Can one electron bind four equal nuclei as an even chain, in a π state? Bounding the critical charge with a few certificates

An electron moves around these fixed nuclei, whose positions in bohr are R times these (x, y, z):
  1: charge 1 at (0, 0, −1.5)
  2: charge 1 at (0, 0, −0.5)
  3: charge 1 at (0, 0, 0.5)
  4: charge 1 at (0, 0, 1.5)
E(R) is the lowest level that is odd in x. In atomic units, without the constant repulsion between the nuclei, H = −∇²/2 + V, where V is the sum over the nuclei of −(charge)/(distance from the nucleus). The lowest such state is χ = x times a positive function, as it has no nodes beyond those that its symmetry forces. Since ∇²χ = 0, ∇²(χf) = χΔf, where Δf = ∇²f + 2∇χ·∇f/χ.

The nuclei repel with an energy C/R, where C, the sum of their inverse distances at R = 1, is just over 4.333. If every nucleus has charge Z ≤ 2 instead, and all distances are divided by Z, the total energy is Z²(E(R) + ZC/R). An atom and bare nuclei far apart have −Z²/8 in this symmetry. So the shape is bound only if
  ZC < −R(E(R) + 1/8).
Variational calculations with many Gaussians find a local maximum of the right side near R = 13, where E ≈ −0.3155 makes it 2.477 (computed). So the condition can be met at least up to about Z = 0.572. The task is to prove, without a basis set, that the right side is at most K = 2.55 for every R up to 50.

A few values of R are enough. With lengths in units of R, R²H is the kinetic energy plus R times a fixed potential, so R²E(R) is a minimum of linear functions of R. It is therefore concave, and lies above its chords. It is 0 at R = 0. The claim is that it lies above the parabola −R²/8 − KR. If a proved bound E ≥ e puts it above by a margin
  m = R²(1/8 + e) + KR,
call √(8m) that point's radius. The chord between two points R₁ < R₂ stays above the parabola if R₂ − R₁ is at most the sum of their radii, since the tangent from each point touches the parabola one radius away. So it is enough to cover the range from 0 to 50 with intervals of these radii, the last of them centred at 50 or beyond.

The local energy of φ = χ exp(−S) is
  W = Hφ/φ = V + ΔS/2 − |∇S|²/2.
For any state ψ of this symmetry, integration by parts gives ⟨ψ|H − W|ψ⟩ = ∫|∇ψ − ψ∇φ/φ|²/2 ≥ 0, so E ≥ inf W (Barta's inequality). Here S must be finite inside the region. It may have cusps, but no kink across a surface, which would add a delta function to W. “Proved” means that W ≥ the bound was verified for all configurations by interval arithmetic on boxes, with 1/r as a coordinate far away, and with each pole bounded through its coefficient. Proved bounds on E, and their radii, are rounded down.

Terms that are alike share a coefficient, and are written as sums:
  Σ is over all the nuclei
  Σ_A is over nuclei 1 and 4
  Σ_B is over nuclei 2 and 3
  Σ_K is over the pairs (1, 2) and (4, 3), 1.0R apart
  Σ_L is over the pair (2, 3), 1.0R apart
Inside a sum, a is the electron's distance from the first nucleus and b from the second. So |∇a| = 1 and Δa = 4/a, and c = ∇a·∇b is the cosine of the angle between the directions to the two nuclei. Also r² = x² + y² + z².

Each new term in S comes from a scan of simple ones, with constants sized from the charges and the variational calculation at that R. Every candidate in turn is added, with all the coefficients roughly optimized, and one is picked by how much of the gap to the computed E it closes, with a penalty for its length. The other candidates shown are sampled afterwards, favouring those that gain, but leaving out any that beat it or nearly tie.

Round 1. Try R = 4. There E ≈ −0.673 (computed), which would allow a radius of 3.4. With only the terms Σ_A(a) and Σ_B(a), S loses too much of the margin. Try about 30 candidates for another term, including these:
  term | best bound | radius
  ln(0.5 Σ_A(exp(−0.4a)) + Σ_B(exp(−0.4a))) | −0.681 | 3.2
  ln(Σ(1/(5 + a)⁴)) | −0.713 | 2.5
  ln(Σ(1/(20 + a)⁴)) | −0.698 | 2.9
Keep ln(0.5 Σ_A(exp(−0.4a)) + Σ_B(exp(−0.4a))).
With S = 0.1 Σ_A(a) + 0.06 Σ_B(a) − 1.6 ln(0.5 Σ_A(exp(−0.4a)) + Σ_B(exp(−0.4a))), E ≥ −0.687 is proved.
So m = 4²(1/8 − 0.687) + 2.55×4 ≈ 1.21, and the radius is at least 3.1, which reaches from 0.9 to 7.1. That leaves a hole between 0 and 0.9.

Round 2. Try R = 0.5, inside the hole. There E ≈ −1.68 (computed), which would allow a radius of 2.7.
With S = 0.09 Σ_A(a) − 0.2 Σ_B(a) − 5 ln(0.5 Σ_A(exp(−0.4a)) + Σ_B(exp(−0.4a))), E ≥ −1.8 is proved.
So m = 0.5²(1/8 − 1.8) + 2.55×0.5 ≈ 0.856, and the radius is at least 2.6, which reaches from 0 to 3.1. The intervals now reach R = 7.1.

Round 3. Step beyond the intervals by about the last radius, and try R = 9. There E ≈ −0.3987 (computed), which would allow a radius of 2.5. The terms so far give at best −0.4060 (computed), which loses too much of the margin. Try about 110 candidates for another term, including these:
  term | best bound | radius
  ln(1.5 Σ_A(exp(−0.6a)) + Σ_B(exp(−0.6a))) | −0.4016 | 2.1
  Σ_K(ab/(a + b)) | −0.4057 | 1.3
  Σ_L(ln(20 + (a − b)²)) | −0.4029 | 1.9
Keep ln(1.5 Σ_A(exp(−0.6a)) + Σ_B(exp(−0.6a))).
With S = 0.1 Σ_A(a) + 0.04 Σ_B(a) − 1.51 ln(0.5 Σ_A(exp(−0.4a)) + Σ_B(exp(−0.4a))) + 0.2 ln(1.5 Σ_A(exp(−0.6a)) + Σ_B(exp(−0.6a))), E ≥ −0.4019 is proved.
So m = 9²(1/8 − 0.4019) + 2.55×9 ≈ 0.521, and the radius is at least 2, which reaches from 7 to 11. The intervals now reach R = 11.

Round 4. Step beyond the intervals by about the last radius, and try R = 13. There E ≈ −0.3155 (computed), which would allow a radius of 2.8. The terms so far give at best −0.3196 (computed), which loses too much of the margin. Try about 100 candidates for another term, including these:
  term | best bound | radius
  z²/(50 + r²)² | −0.3168 | 2.4
  ln(Σ(a)) | −0.3195 | 1.5
  Σ_L(1/(50 + ab)) | −0.3178 | 2.1
  Σ_K((a − b)²) | −0.3189 | 1.7
Keep z²/(50 + r²)².
With S = 0.087 Σ_A(a) + 0.01 Σ_B(a) − 1.55 ln(0.5 Σ_A(exp(−0.4a)) + Σ_B(exp(−0.4a))) + 0.2 ln(1.5 Σ_A(exp(−0.6a)) + Σ_B(exp(−0.6a))) + 30z²/(50 + r²)², E ≥ −0.317 is proved.
So m = 13²(1/8 − 0.317) + 2.55×13 ≈ 0.702, and the radius is at least 2.3, which reaches from 10.7 to 15.3. The intervals now reach R = 15.3.

Round 5. Step beyond the intervals by about the last radius, and try R = 17. There E ≈ −0.2705 (computed), which would allow a radius of 3.2. The terms so far give at best −0.2737 (computed), which loses too much of the margin. Try about 90 candidates for another term, including these:
  term | best bound | radius
  Σ_B(a²/(10 + a)) | −0.2717 | 2.8
  z²/√(5 + r²) | −0.2718 | 2.7
  1/Σ(1/(20 + a)) | −0.2715 | 2.8
  ln(Σ(1/(30 + a²))) | −0.2729 | 2.2
Keep 1/Σ(1/(20 + a)).
With S = 0.05 Σ_A(a) + 0.005 Σ_B(a) − 1.45 ln(0.5 Σ_A(exp(−0.4a)) + Σ_B(exp(−0.4a))) + 0.2 ln(1.5 Σ_A(exp(−0.6a)) + Σ_B(exp(−0.6a))) + 10z²/(50 + r²)² + 0.22/Σ(1/(20 + a)), E ≥ −0.2718 is proved.
So m = 17²(1/8 − 0.2718) + 2.55×17 ≈ 0.925, and the radius is at least 2.7, which reaches from 14.3 to 19.7. The intervals now reach R = 19.7.

Round 6. Step beyond the intervals by about the last radius, and try R = 22. There E ≈ −0.2376 (computed), which would allow a radius of 3.6.
With S = 0.035 Σ_A(a) + 0.004 Σ_B(a) − 1.455 ln(0.5 Σ_A(exp(−0.4a)) + Σ_B(exp(−0.4a))) + 0.2 ln(1.5 Σ_A(exp(−0.6a)) + Σ_B(exp(−0.6a))) + 6z²/(50 + r²)² + 0.18/Σ(1/(20 + a)), E ≥ −0.2385 is proved.
So m = 22²(1/8 − 0.2385) + 2.55×22 ≈ 1.17, and the radius is at least 3, which reaches from 19 to 25. The intervals now reach R = 25.

Round 7. Step beyond the intervals by about the last radius, and try R = 28. There E ≈ −0.2137 (computed), which would allow a radius of 3.9.
With S = 0.03 Σ_A(a) + 0.002 Σ_B(a) − 1.622 ln(0.5 Σ_A(exp(−0.4a)) + Σ_B(exp(−0.4a))) + 0.3 ln(1.5 Σ_A(exp(−0.6a)) + Σ_B(exp(−0.6a))) + 0.13/Σ(1/(20 + a)), E ≥ −0.2145 is proved.
So m = 28²(1/8 − 0.2145) + 2.55×28 ≈ 1.23, and the radius is at least 3.1, which reaches from 24.9 to 31.1. The intervals now reach R = 31.1.

Round 8. Step beyond the intervals by about the last radius, and try R = 34. There E ≈ −0.19821 (computed), which would allow a radius of 4.1.
With S = 0.027 Σ_A(a) + 0.001 Σ_B(a) − 1.784 ln(0.5 Σ_A(exp(−0.4a)) + Σ_B(exp(−0.4a))) + 0.4 ln(1.5 Σ_A(exp(−0.6a)) + Σ_B(exp(−0.6a))) + 0.1/Σ(1/(20 + a)), E ≥ −0.19877 is proved.
So m = 34²(1/8 − 0.19877) + 2.55×34 ≈ 1.42, and the radius is at least 3.3, which reaches from 30.7 to 37.3. The intervals now reach R = 37.3.

Round 9. Step beyond the intervals by about the last radius, and try R = 40. There E ≈ −0.18730 (computed), which would allow a radius of 4.3.
With S = 0.023 Σ_A(a) + 0.001 Σ_B(a) − 1.791 ln(0.5 Σ_A(exp(−0.4a)) + Σ_B(exp(−0.4a))) + 0.4 ln(1.5 Σ_A(exp(−0.6a)) + Σ_B(exp(−0.6a))) + 0.08/Σ(1/(20 + a)), E ≥ −0.18785 is proved.
So m = 40²(1/8 − 0.18785) + 2.55×40 ≈ 1.44, and the radius is at least 3.3, which reaches from 36.7 to 43.3. The intervals now reach R = 43.3.

Round 10. The end of the range needs a certificate of its own, so try R = 50. There E ≈ −0.17490 (computed), which would allow a radius of 4.7.
With S = 0.018 Σ_A(a) + 0.0007 Σ_B(a) − 1.798 ln(0.5 Σ_A(exp(−0.4a)) + Σ_B(exp(−0.4a))) + 0.4 ln(1.5 Σ_A(exp(−0.6a)) + Σ_B(exp(−0.6a))) + 0.066/Σ(1/(20 + a)), E ≥ −0.17532 is proved.
So m = 50²(1/8 − 0.17532) + 2.55×50 ≈ 1.70, and the radius is at least 3.6, which reaches from 46.4 to 53.6. That leaves a hole between 43.3 and 46.4.

Round 11. Try R = 45, inside the hole. There E ≈ −0.18042 (computed), which would allow a radius of 4.5.
With S = 0.02 Σ_A(a) + 0.001 Σ_B(a) − 1.795 ln(0.5 Σ_A(exp(−0.4a)) + Σ_B(exp(−0.4a))) + 0.4 ln(1.5 Σ_A(exp(−0.6a)) + Σ_B(exp(−0.6a))) + 0.07/Σ(1/(20 + a)), E ≥ −0.1809 is proved.
So m = 45²(1/8 − 0.1809) + 2.55×45 ≈ 1.55, and the radius is at least 3.5, which reaches from 41.5 to 48.5. The intervals now reach R = 53.6.

These 11 certificates prove E(R) ≥ −1/8 − 2.55/R for all R ≤ 50. So at none of those sizes can one electron bind this shape if 0.589 ≤ Z ≤ 2, where the lower end is just over K/C. In particular, H₄³⁺ is not bound in this shape and state at any of these sizes.